Foreseeing from small pieces where a 2-RDM bound needs help: 10 electrons in 8 orbitals of thioketene with its C1–C2–S angle at 180°

Thioketene (C₂H₂S, SMILES C=C=S, with its heavy atoms numbered from the left), with its C1–C2–S angle set to 180°. It lies in the xy plane. Bond lengths in Å: C1–C2 1.29; C2–S 1.56. We keep 10 electrons in 8 localized RHF/6-31G orbitals, and freeze the other 20. Filled in the mean field: 1 = σ(C1–C2), 2 = s(S), 3 = π(C2–S), 4 = πz(C1–C2), 5 = pz(S). Empty: 6 = π*(C2–S), 7 = πz*(C1–C2), 8 = σ*(C1–C2).

H = Σ h_pq E_pq + ½ Σ (pq|rs)(E_pq E_rs − δ_qr E_ps), where E_pq = a_p†a_q + b_p†b_q, and a and b annihilate up and down electrons. Our bounds are for this finite model, defined by these rounded integrals, with h_pq = h_qp, (pq|rs) = (qp|rs) = (rs|pq) and all others zero. Repulsion integrals under 8 were replaced by their mean field. All energies are in millihartree.
h11 = −4255, h22 = −3636, h33 = −3476, h44 = −3328, h55 = −3336, h66 = −3421, h77 = −3144, h88 = −2835, h18 = 222, h28 = −9, h36 = −161, h45 = −180, h47 = 366, h57 = 20
(11|11) = 760, (11|22) = 205, (11|33) = 313, (11|44) = 527, (11|55) = 247, (11|66) = 460, (11|77) = 508, (11|88) = 695, (22|22) = 561, (22|33) = 394, (22|44) = 200, (22|55) = 445, (22|66) = 330, (22|77) = 241, (22|88) = 204, (33|33) = 409, (33|44) = 282, (33|55) = 372, (33|66) = 396, (33|77) = 310, (33|88) = 305, (44|44) = 467, (44|55) = 241, (44|66) = 377, (44|77) = 458, (44|88) = 516, (55|55) = 442, (55|66) = 331, (55|77) = 277, (55|88) = 245, (66|66) = 482, (66|77) = 403, (66|88) = 448, (77|77) = 475, (77|88) = 517, (88|88) = 691
(13|13) = 13, (14|14) = 70, (16|16) = 37, (17|17) = 28, (18|18) = 143, (23|23) = 58, (25|25) = 83, (26|26) = 38, (27|27) = 13, (35|35) = 18, (36|36) = 111, (38|38) = 8, (45|45) = 13, (46|46) = 11, (47|47) = 133, (48|48) = 30, (56|56) = 9, (57|57) = 41, (67|67) = 15, (68|68) = 32, (78|78) = 43
(11|12) = 9, (11|18) = −18, (11|28) = 14, (11|36) = 136, (11|47) = −21, (11|57) = −76, (22|18) = −26, (22|28) = −18, (22|36) = −104, (22|45) = 12, (22|47) = −47, (22|57) = 80, (33|18) = −51, (33|36) = −16, (33|45) = 24, (33|47) = −69, (33|57) = 22, (44|28) = 10, (44|36) = 94, (44|57) = −68, (55|18) = −29, (55|28) = −10, (55|36) = −55, (55|45) = 19, (55|47) = −52, (55|57) = 58, (66|18) = −85, (66|36) = 77, (66|45) = 28, (66|47) = −90, (66|57) = −19, (77|18) = −15, (77|36) = 88, (77|45) = 8, (77|47) = −19, (77|57) = −59, (88|12) = 8, (88|28) = 13, (88|36) = 129, (88|57) = −79
(13|16) = 21, (13|38) = −9, (13|68) = −19, (14|17) = −11, (14|58) = −11, (14|78) = 50, (16|26) = −8, (16|38) = −16, (16|68) = −31, (17|48) = 28, (17|78) = −8, (18|36) = −35, (18|45) = −28, (18|47) = 106, (23|26) = −45, (25|27) = 32, (28|36) = 8, (35|56) = −10, (35|67) = −8, (36|45) = 9, (36|47) = −27, (36|57) = −50, (38|68) = 15, (45|47) = −39, (46|67) = −10, (47|57) = −8, (58|78) = −9

We want to raise a lower bound on the energy E of the lowest singlet. In a large molecule, trying every condition would be too slow. Can small pieces of it, as in the method of increments, tell us which to add? The variational 2-RDM (two-electron reduced density matrix) lower bound, or bootstrap, is a semidefinite program. Its unknowns are the one- and two-body moments (expectation values), and it minimizes ⟨H⟩ under conditions that the true state meets. The moments that it finds, the minimizer, need not be those of any state. They can be taken real, and averaged over spin rotations and the changes of orbitals' signs that leave H unchanged. We start with the sum rules ⟨N⟩ = 10, ⟨E_pq N⟩ = 10⟨E_pq⟩ and ⟨S²⟩ = 0, and with ⟨O†O⟩ ≥ 0 for every O that removes two electrons (the P condition), adds two (Q) or moves one (G). At each step we try several further conditions, and keep the cheapest that gains at least half as much as the best.

For orbital 1, say, n1 = E11, m1 = 2 − n1, S1 is its spin, and z1, s1 and d1 project on zero, single and double occupation. A configuration lists the number of electrons in each orbital. The upper bound comes from a truncated configuration-interaction (CI) trial state, here multireference CISD (up to two electrons moved from 22222000, 22202020 or 22022200), at −21106.696. Its main configurations, with their weights rounded down, are 22222000 92.7%, 22202020 2.4%, 22022200 1.9%, 22121110 0.83%, 12212011 0.65%, 22122100 0.24%. We build several such states with the help of full CI, which is affordable here, and pick one with a small error. Full CI also guides the search, by showing how much is left to gain. Numbers are computed in floating point unless they are called proved. Proved bounds are rounded outwards. Unproved energies and gains can be off by 1 in their last digit, as we round them so that they add up. Working uses the printed numbers, an expectation value given without working uses the unrounded moments, and a 0 may be a small number rounded.

We group each empty orbital with the filled one with which it has the largest exchange integral (pq|pq), which gives {1,8}, {2}, {3,6}, {4,7} and {5}. A piece is a few of these groups, with the other orbitals frozen at their mean-field occupations. P, Q and G are exact for two electrons or two holes, so the error starts with pairs of groups. We compare them with the lowest singlet of each such piece that has two to four empty orbitals.
piece | filled orbitals | largest integral that excites both | gap
{1,3,6,8} | σ(C1–C2) and π(C2–S) | (18|36) = −35 | 1.199
{1,4,7,8} | σ(C1–C2) and πz(C1–C2) | (18|47) = 106 | 0.863
{3,4,6,7} | π(C2–S) and πz(C1–C2) | (36|47) = −27 | 0.625
If these errors simply added, the whole bound's would be 2.687.

Step 1. P, Q and G give −21114.473, which leaves a gap of 7.777. We show a few of the moments, rounded, in units of 10⁻⁴. We mostly pick ones that differ a lot from the trial state's, or that a test below depends on.
moment | meaning | trial state | minimizer
z1 | σ(C1–C2) empty | 27 | 58
m1m3 | holes in σ(C1–C2) times holes in π(C2–S) | 15 | 156
m1n6 | holes in σ(C1–C2) times electrons in π*(C2–S) | 28 | 271
m1n8 | holes in σ(C1–C2) times electrons in σ*(C1–C2) | 168 | 247
S1·S7 | spin correlation of σ(C1–C2) and πz*(C1–C2) | 17 | 35
E63E75 | electrons from π(C2–S) to π*(C2–S) and from pz(S) to πz*(C1–C2) | 1741 | 1955
E81E74 | electrons from σ(C1–C2) to σ*(C1–C2) and from πz(C1–C2) to πz*(C1–C2) | −1425 | −1643
Against the trial state, the minimizer changes the terms of H that move no electrons by +11.36. Among the others, it saves most on moving two electrons from σ(C1–C2) and πz(C1–C2) to πz*(C1–C2) and σ*(C1–C2) (−5.78), then two electrons from π(C2–S) and pz(S) to π*(C2–S) and πz*(C1–C2) (−2.14), then a pair from σ(C1–C2) to π*(C2–S) (−2.05).
With K = n6 + n7 + n8 electrons excited, ⟨K(K − 1)⟩/⟨K⟩ would be 1 for double excitations alone. It is 1.07 in the trial state and 1.46 in the minimizer, whose excitations come in larger bunches.

To find the numbered tests, we scan thousands of simple inequalities at the minimizer, and pick a few that it breaks, favouring short ones with a large estimated gain.

(1) W = S1·S8 − 2 S1·S7 vanishes unless σ(C1–C2) has an unpaired electron. If only orbital 8 has one too, W ≥ −¾, and if only 7 has, W ≥ −½. If both have, W is −¼ in the quartet and ¼ ± ½√7 in the doublets. So, rounding down, W ≥ −(9/8) s1.
⟨(9/8) s1 + S1·S8 − 2 S1·S7⟩ = (9/8)(48) + (−41) − 2(35) = −57, which is impossible. The trial state gives 16.6.

(2) An odd number of electrons in σ(C1–C2), π*(C2–S) and σ*(C1–C2) leaves a net spin. With Y = m1 − n6 − n8 + 1 and T = S1 + S6 + S8, Y + 2Tz is odd, so its square is at least 1, and averaging over rotations gives 3Y² + 4T² ≥ 3.
⟨Y²⟩ = ⟨1 + 3 m1 − n6 − n8 + 2 z1 + 2 d6 + 2 d8 − 2 m1n6 − 2 m1n8 + 2 n6n8⟩ = 10000 + 3(164) − 669 − 154 + 2(58) + 2(271) + 2(39) − 2(271) − 2(247) + 2(148) = 9665
⟨T²⟩ = ⟨¾ s1 + ¾ s6 + ¾ s8 + 2 S1·S6 + 2 S1·S8 + 2 S6·S8⟩ = ¾(48) + ¾(127) + ¾(77) + 2(6) + 2(−41) + 2(4) = 127
⟨3Y² + 4T² − 3⟩ = 3(9665) + 4(127) − 30000 = −497, which is impossible. The trial state gives 158.

Erdahl's T1 condition is ⟨O†O + OO†⟩ ≥ 0 for any sum O of products of three annihilators. The three-body terms cancel. T2 is like T1, but for products of a creator followed by two annihilators. Braces limit O to some orbitals. Doublet or quartet limits O to that spin.
A condition's cost is its number of Lagrange multipliers: one for an equation or inequality, and r(r + 1)/2 for each spin block with r rows, which makes 6304 for P, Q and G. Its gain is the rise in the bound when we add it and solve again. Its gain in its piece is defined in the same way, for the piece made of its own orbitals, with the conditions kept so far that lie there.
condition | cost | gain in its piece | gain
T1 on {1,3,6,8} | 220 | 1.188 | 1.231
T1 on {1,4,7,8} | 220 | 0.679 | 1.091
T1 on {3,4,6,7} | 220 | 0.542 | 0.023
quartet T2 on {1,3,6,8} | 300 | 1.188 | 0.822
quartet T2 on {1,4,7,8} | 300 | 0.679 | 1.003
quartet T2 on {3,4,6,7} | 300 | 0.542 | 0.085
We keep T1 on {1,3,6,8}, and the gap falls to 6.546.

Step 2.
moment | meaning | trial state | minimizer
m1n6 | holes in σ(C1–C2) times electrons in π*(C2–S) | 28 | 152
m1n7 | holes in σ(C1–C2) times electrons in πz*(C1–C2) | 81 | 173
n6n8 | electrons in π*(C2–S) times electrons in σ*(C1–C2) | 16 | 162
S4·S8 | spin correlation of πz(C1–C2) and σ*(C1–C2) | 17 | 32
E81E74 | electrons from σ(C1–C2) to σ*(C1–C2) and from πz(C1–C2) to πz*(C1–C2) | −1425 | −1567
⟨K(K − 1)⟩/⟨K⟩ is 1.34, against 1.07 in the trial state.

The negative eigenvalues of the whole T1 matrix, over spin orbitals, add up to −1088 in those units, with most weight on products of the orbitals 167 (15%), 348 (12%), 178 (11%) and 148 (7%). Those of T2 add up to −5440, led by 6†48 (4%), 3†17 (3%), 1†34 (3%) and 8†67 (3%).

(3) An odd number of electrons in σ(C1–C2), πz*(C1–C2) and σ*(C1–C2) leaves a net spin. With Y = m1 − n7 − n8 + 1 and T = S1 + S7 + S8, Y + 2Tz is odd, so 3Y² + 4T² ≥ 3.
⟨Y²⟩ = ⟨1 + 3 m1 − n7 − n8 + 2 z1 + 2 d7 + 2 d8 − 2 m1n7 − 2 m1n8 + 2 n7n8⟩ = 10000 + 3(160) − 853 − 145 + 2(54) + 2(340) + 2(40) − 2(173) − 2(224) + 2(109) = 9774
⟨T²⟩ = ⟨¾ s1 + ¾ s7 + ¾ s8 + 2 S1·S7 + 2 S1·S8 + 2 S7·S8⟩ = ¾(53) + ¾(173) + ¾(64) + 2(33) + 2(−40) + 2(−49) = 105.5
⟨3Y² + 4T² − 3⟩ = 3(9774) + 4(105.5) − 30000 = −256, which is impossible. The trial state gives 117.

(4) The spin of πz(C1–C2) can couple to σ*(C1–C2) only while that holds one electron, and S4·S8 is −¾ in a singlet and ¼ in a triplet. So S4·S8 ≤ ¼ s8.
⟨¼ s8 − S4·S8⟩ = ¼(64) − 32 = −16, which is impossible. The trial state gives 2.9.

T2′ extends T2 by letting each of its two squares add its own single annihilators, on any of the same orbitals, to O. We can ask that a few orbitals have a positive reduced density matrix, with only the electron numbers and spins that the other orbitals can complete. Its higher moments are new unknowns, shared with any other condition on those orbitals.
condition | cost | gain in its piece | gain
T1 on {1,4,7,8} | 220 | 0.679 | 0.986
T1 on {3,4,6,7} | 220 | 0.542 | 0.033
quartet T2 on {1,3,6,8} | 300 | 0.000 | 0.462
quartet T2 on {1,4,7,8} | 300 | 0.679 | 0.627
quartet T2 on {3,4,6,7} | 300 | 0.542 | 0.035
T1 on {1,3,5,6,8} | 875 | 0.025 | 0.065
density matrix of {1,3,6,8} | 902 | 0.011 | 1.135
quartet T2 on {1,3,5,6,8} | 1275 | 0.045 | 0.489
T2′ on {1,4,7,8} | 2928 | 0.862 | 1.544
We keep T1 on {1,4,7,8}, and the gap falls to 5.560.

Step 3.
moment | meaning | trial state | minimizer
d8 | σ*(C1–C2) doubly occupied | 25 | 38
m1n6 | holes in σ(C1–C2) times electrons in π*(C2–S) | 28 | 175
n6n8 | electrons in π*(C2–S) times electrons in σ*(C1–C2) | 16 | 156
S7·S8 | spin correlation of πz*(C1–C2) and σ*(C1–C2) | −32 | −42
E81E74 | electrons from σ(C1–C2) to σ*(C1–C2) and from πz(C1–C2) to πz*(C1–C2) | −1425 | −1530
⟨K(K − 1)⟩/⟨K⟩ is 1.36, against 1.07 in the trial state.

(5) The spin of σ*(C1–C2) can't pair fully with σ(C1–C2) and πz*(C1–C2) at once. They have spin j ≤ 1, and its product with a spin ½ is at least −(j + 1)/2. So S8·(S1 + S7) ≥ −s8.
⟨s8 + S1·S8 + S7·S8⟩ = 69 + (−39) + (−42) = −12, which is impossible. The trial state gives 8.3.

From here on, if no candidate gains much, we also try T2′ on one or two pieces of three groups, which we pick by an estimate on the whole molecule.
condition | cost | gain in its piece | gain
T1 on {3,4,6,7} | 220 | 0.542 | 0.089
quartet T2 on {1,4,7,8} | 300 | 0.000 | 0.365
T1 on {1,2,4,7,8} | 875 | 0.029 | 0.066
density matrix of {1,3,6,8} | 902 | 0.011 | 0.693
quartet T2 on {1,3,5,6,8} | 1275 | 0.045 | 0.214
T2′ on {1,4,7,8} | 2928 | 0.184 | 0.584
T2′ on {1,2,4,7,8} | 10455 | 0.228 | 0.875
T2′ on {1,3,4,6,7,8} | 30201 | 2.262 | 2.537
We keep T2′ on {1,3,4,6,7,8}, and the gap falls to 3.023.

Step 4.
moment | meaning | trial state | minimizer
m5 | holes in pz(S) | 134 | 182
n7 | electrons in πz*(C1–C2) | 754 | 820
m2n6 | holes in s(S) times electrons in π*(C2–S) | 17 | 32
m3n6 | holes in π(C2–S) times electrons in π*(C2–S) | 987 | 1041
E63E75 | electrons from π(C2–S) to π*(C2–S) and from pz(S) to πz*(C1–C2) | 1741 | 1885
Against the trial state, the minimizer changes the terms of H that move no electrons by +6.46. Among the others, it saves most on moving two electrons from π(C2–S) and pz(S) to π*(C2–S) and πz*(C1–C2) (−1.44), then two electrons from σ(C1–C2) and πz(C1–C2) to πz*(C1–C2) and σ*(C1–C2) (−1.26), then a pair from pz(S) to πz*(C1–C2) (−1.06).

The negative eigenvalues of T1 add up to −146, led by 366 (12%), 477 (11%), 478 (10%) and 568 (9%). Those of T2 add up to −1083, led by 4†47 (4%), 4†56 (3%), 6†47 (3%) and 5†34 (3%).

(6) An odd number of electrons in s(S), π(C2–S), π*(C2–S) and σ*(C1–C2) leaves a net spin. With Y = m2 + m3 − n6 − n8 + 1 and T = S2 + S3 + S6 + S8, Y + 2Tz is odd, so 3Y² + 4T² ≥ 3.
⟨Y²⟩ = ⟨1 + 3 m2 + 3 m3 − n6 − n8 + 2 z2 + 2 z3 + 2 d6 + 2 d8 + 2 m2m3 − 2 m2n6 − 2 m2n8 − 2 m3n6 − 2 m3n8 + 2 n6n8⟩ = 10000 + 3(17) + 3(590) − 624 − 137 + 2(7) + 2(221) + 2(236) + 2(26) + 2(2) − 2(32) − 2(6) − 2(1041) − 2(16) + 2(21) = 9896
⟨T²⟩ = ⟨¾ s2 + ¾ s3 + ¾ s6 + ¾ s8 + 2 S2·S3 + 2 S2·S6 + 2 S2·S8 + 2 S3·S6 + 2 S3·S8 + 2 S6·S8⟩ = ¾(4) + ¾(149) + ¾(151) + ¾(84) + 2(0) + 2(0) + 2(−4) + 2(−102) + 2(1) + 2(−7) = 67
⟨3Y² + 4T² − 3⟩ = 3(9896) + 4(67) − 30000 = −44, which is impossible. The trial state gives 8.9.

condition | cost | gain in its piece | gain
quartet T2 on {1,3,6,8} | 300 | 0.000 | 0.000
T1 on {1,4,5,7,8} | 875 | 0.289 | 0.114
density matrix of {1,4,7,8} | 902 | 0.185 | 0.027
density matrix of {3,4,6,7} | 902 | 0.625 | 0.050
quartet T2 on {1,2,3,6,8} | 1275 | 0.181 | 0.134
quartet T2 on {1,2,4,7,8} | 1275 | 0.042 | 0.045
T2′ on {1,2,4,7,8} | 10455 | 0.228 | 0.098
T2′ on {1,4,5,7,8} | 10455 | 0.527 | 0.412
T2′ on {3,4,5,6,7} | 10455 | 0.843 | 0.316
The last addition has cut the gain of T2′ on {1,2,4,7,8} from 0.875 to 0.098. We keep T2′ on {1,4,5,7,8}, and the gap falls to 2.611.

Step 5. The unit is now 10⁻⁵.
moment | meaning | trial state | minimizer
m5 | holes in pz(S) | 1344 | 1765
n6 | electrons in π*(C2–S) | 5759 | 6262
z2 | s(S) empty | 39 | 65
S2·S8 | spin correlation of s(S) and σ*(C1–C2) | −4 | −37
E63E75 | electrons from π(C2–S) to π*(C2–S) and from pz(S) to πz*(C1–C2) | 17413 | 18793

(7) W = S2·S8 − S2·S7 vanishes unless s(S) has an unpaired electron. If only orbital 8 has one too, W ≥ −¾, and if only 7 has, W ≥ −¼. If both have, W is 0 in the quartet and ±½√3 in the doublets. So, rounding down, W ≥ −⅞ s2.
⟨⅞ s2 + S2·S8 − S2·S7⟩ = ⅞(26) + (−37) − 15 = −29.25, which is impossible. The trial state gives 6.7.

condition | cost | gain in its piece | gain
quartet T2 on {1,3,6,8} | 300 | 0.000 | 0.000
quartet T2 on {1,4,7,8} | 300 | 0.000 | 0.000
T1 on {1,4,5,7,8} | 875 | 0.000 | 0.007
T1 on {2,3,4,6,7} | 875 | 0.531 | 0.000
T2′ on {3,4,6,7} | 2928 | 0.606 | 0.000
quartet T2 on {1,3,4,6,7,8} | 4095 | 0.000 | 0.000
T2′ on {1,2,3,6,8} | 10455 | 0.199 | 0.168
T2′ on {3,4,5,6,7} | 10455 | 0.843 | 0.200
We keep T2′ on {3,4,5,6,7}, and the gap falls to 2.411.

At four of the five steps, a condition with the largest gain in its piece also gained most in the whole. But at one of those steps it shared that largest gain with one that did worse in the whole. These five additions cost 51551. Leaving out each addition in turn would lose 0.000, 0.000, 1.411, 0.296 and 0.200. So T1 on {1,3,6,8}, for one, could now be dropped. For comparison, P, Q and G would leave 3.398 with all of T1 at a cost of 15792, or 1.126 with all of T2′ at a cost of 164856.

For the conditions that we kept, the Lagrange multipliers write H as a constant plus terms with nonnegative expectation values (a sum-of-squares certificate, too long to print). Rounding them and the trial state, checking in exact arithmetic and rounding the result outwards proves −21109.107 ≤ E ≤ −21106.696.
Evaluating the certificate in the trial state shows where the remaining gap is, rounded so as to add up: 0.045 in P, 0.415 in Q, 0.868 in G, 0.402 in T2′ on {1,3,4,6,7,8}, 0.191 in T2′ on {1,4,5,7,8} and 0.490 in T2′ on {3,4,5,6,7}. The other conditions have under 0.001 each. Full CI gives −21107.630, so 0.934 of the gap is the trial state's own error.